Classical Heisenberg spins on the cation lattice of the Th₃P₄ structure type, with J₁, J₃ and J₄

The infinite cation lattice of the Th₃P₄ structure type has sites (1,0,−2), (−2,1,0), (2,3,0), (0,−2,1), (3,0,2), (0,2,3), repeated with periods (4,4,4), (4,−4,4) and (−4,4,4), with metric R² = x² + y² + z². Each site has a classical unit vector S in three dimensions, and H = Σ J Sᵢ·Sⱼ, counting each pair once, with couplings labelled by symmetry class.

class | R² | example | pairs per site
1 | 14 | (−2,1,0) to (0,−2,1) | 4
3 | 30 | (−2,1,0) to (3,0,2) | 4
4 | 46 | (6,1,0) to (0,−2,1) | 4

Bound the ground-state energy per site, E₀, for (J₁, J₃, J₄) = (8, −3, 1), (5, 1, −1), (−3, 2, 1) and (−8, −3, 1).

Decimal bounds are rounded outwards (lower ones down, upper ones up). The field that saturates the spins is rounded up, and gaps come from the printed bounds.

The Luttinger–Tisza method relaxes |S| = 1 on every site to ⟨|S|²⟩ = 1 on average. The energy is then a quadratic form in Fourier modes, so E₀ ≥ min λ(k), where λ is the lowest eigenvalue of Λ = ½ Σ J e^(ik·r), summed over the separations r from one sublattice to another. Here k·r = ux + vy + wz, and the sublattices are those of (0,2,3), (2,3,0), (3,0,2), (0,−2,1), (1,0,−2) and (−2,1,0). The entries of Λ are too long to list.

Symmetric points of the zone, with some exact eigenvalues, are:
k₁ = (0°, 0°, 0°): −2J₁ − 2J₃ − 2J₄ (×2), 0 (×3), 4J₁ + 4J₃ + 4J₄
k₂ = (45°, 0°, 0°): 0 (×6)
k₃ = (22.5°, 22.5°, 0°)
k₄ = (22.5°, 22.5°, 22.5°): J₁ − J₃ − J₄ (×4), 2J₃ + 2J₄ − 2J₁ (×2)

For (8, −3, 1), in terms of each class's mean C = ⟨Sᵢ·Sⱼ⟩, the energy per site is E = 32C₁ − 12C₃ + 4C₄ ≥ −48. A squared sum of the spins a, b, c, … of a cluster is never negative, and averaging it over the cluster's symmetry images constrains these means. Brackets give the classes of its pairs. Elaborate squares can do better than simple ones, but are listed only where they match the best bound from λ.
On the equilateral triangle a (1,0,−2), b (−2,1,0), c (0,−2,1) [all pairs in class 1], ⟨|a + b + c|²⟩ = 3 + 6C₁, so L₁ = 1 + 2C₁ ≥ 0.
On the triangle a (−2,1,0), b (0,6,1), c (3,0,2) [ab, ac in class 3; bc in 4], ⟨|2a − b − c|²⟩ = 6 − 8C₃ + 2C₄, so L₂ = 3 − 4C₃ + C₄ ≥ 0.
On the sites of L₂, L₃ = ⟨|b + c − a|²⟩ = 3 − 4C₃ + 2C₄ ≥ 0. So E + 25 = 16L₁ + 2L₂ + L₃ ≥ 0.
In floating point, λ = −12, 0, −17.7946, −20 at the symmetric points. The least found is −20, at k₄. A grid of N steps along each reciprocal period misses at most B(2π/N)²/8, where B sums bounds on Λ's second derivatives in those phases. With B = 249/8, the grids N = 8, 64, 8192 (refined only where needed, in interval arithmetic) each have the least λ = −20, and so prove E₀ ≥ −22.4, −20.038, −20.0001, in 2 s.
Coplanar spins at azimuth k·r + φ on the site at r (one φ for each sublattice), with k = (25.7°, −25.7°, 8.9°), φ = (0°, −143.9°, 36.1°, 180°, 3.4°, −176.6°), all at polar angle 90° (as whenever none is given), have C = (−0.424342, 0.433140, 0.128268) and E ≤ −18.2635. Noncoplanar spins, optimized in the 24-site cell with periods (8,8,0), (8,0,8), (0,8,8) (directions not listed), have C = (−0.478553, 0.478553, 0.478553) and E ≤ −19.1421. So −20.0001 ≤ E₀ ≤ −19.1421. Relative to the size of the upper bound, the gaps were 151% (bonds), 31% (squares) and 4.5% (Luttinger–Tisza). The lower bound used only ⟨|S|²⟩ = 1, so it holds for every mode. The uniform mode has eigenvalue 24, so at magnetization M, E ≥ −20.0001 + 44.0001M², and a field h ≥ 88.01, which adds −hM, saturates the spins.

For (5, 1, −1), E = 20C₁ + 4C₃ − 4C₄ ≥ −28.
On (−2,1,0), (0,−2,1), (3,0,2) [ab, bc in 1; ac in 3], L₄ = ⟨|a + b + c|²⟩ = 3 + 4C₁ + 2C₃ ≥ 0.
On the tetrahedron a (6,1,0), b (2,3,0), c (0,−2,1), d (0,2,3) [bd in 1; ab, cd in a further class 2, with R² = 20; bc in 3; ac, ad in 4], ⟨|b + c + d − a|²⟩ = 4 + 2C₁ + 2C₃ − 4C₄, so L₅ = 2 + C₁ + C₃ − 2C₄ ≥ 0. So E + 14 = 7L₁ + L₄ + 2L₅ ≥ 0.
Here λ = −10, 0, −8.6410, −10 at the symmetric points. The least found is −10.4573, at k = (15.7°, 0°, 0°). With B = 309/16, the grids N = 8, 64, 8192 have the least λ = −10.3545, −10.4569, −10.4573, and so prove E₀ ≥ −11.9, −10.481, −10.4574, in 4 s. The eigenvector there would need |S|² = (1.49, 1.49, 0.02, 1.49, 0.02, 1.49) on the sublattices.
Coplanar spins with k = (45°, 0°, −45°), φ = (0°, 15°, −60°, −90°, −150°, −165°) have C = (−1/2, −1/2, −1/2) and E = −10. Noncoplanar spins with k = (0°, 0°, −15.8°), φ = (0°, 90°, −90°, 180°, −90°, 90°) and polar angles (6.2°, 119.1°, 119.1°, 6.2°, 119.1°, 119.1°) have C = (−0.474834, −0.420802, −0.236781) and E ≤ −10.2327. So −10.4574 ≤ E₀ ≤ −10.2327. The gaps were 174% (bonds), 37% (squares) and 2.2% (Luttinger–Tisza).

For (−3, 2, 1), E = −12C₁ + 8C₃ + 4C₄ ≥ −24.
On the sites of L₄, L₆ = ⟨|a − b + c|²⟩ = 3 − 4C₁ + 2C₃ ≥ 0.
On the sites of L₂, L₇ = ⟨|a + b + c|²⟩ = 3 + 4C₃ + 2C₄ ≥ 0.
On (6,1,0), (0,−2,1), (3,0,2) [ac, bc in 1; ab in 4], L₈ = ⟨|a + b − c|²⟩ = 3 − 4C₁ + 2C₄ ≥ 0. So E + 12 = 2L₆ + L₇ + L₈ ≥ 0.
Here λ = 0, 0, −5.8370, −6 at the symmetric points. The least found is −6.3915, at k = (26.3°, 18.7°, 18.7°). With B = 153/8, the grids N = 8, 64, 8192 have the least λ = −6.2785, −6.3902, −6.3915, and so prove E₀ ≥ −7.8, −6.414, −6.3916, in 8 s.
Coplanar spins with k = (26.3°, 18.7°, 18.7°), φ = (0°, 90°, −45°, 90°, −45°, 0°) have C = (0.26408, −0.20155, −0.40255) and E ≤ −6.3915. So −6.3916 ≤ E₀ ≤ −6.3915. The gaps were 275% (bonds), 88% (squares) and 0.0016% (Luttinger–Tisza, all from the grid and rounding).

For (−8, −3, 1), E = −32C₁ − 12C₃ + 4C₄ ≥ −48.
On the sites of L₄, ⟨|a − 2b + c|²⟩ = 6 − 8C₁ + 2C₃, so L₉ = 3 − 4C₁ + C₃ ≥ 0. So E + 40 = 4L₂ + 4L₉ + 16(1 − C₁) ≥ 0.
Here λ = −40, 0, −14.9937, −6 at the symmetric points. The least found is −40, at k₁.
Collinear spins with k = (0°, 0°, 0°), φ = (0°, 0°, 0°, 0°, 0°, 0°) have C = (1, 1, 1) and E = −40. So E₀ = −40. The gaps were 20% (bonds) and 0 (squares).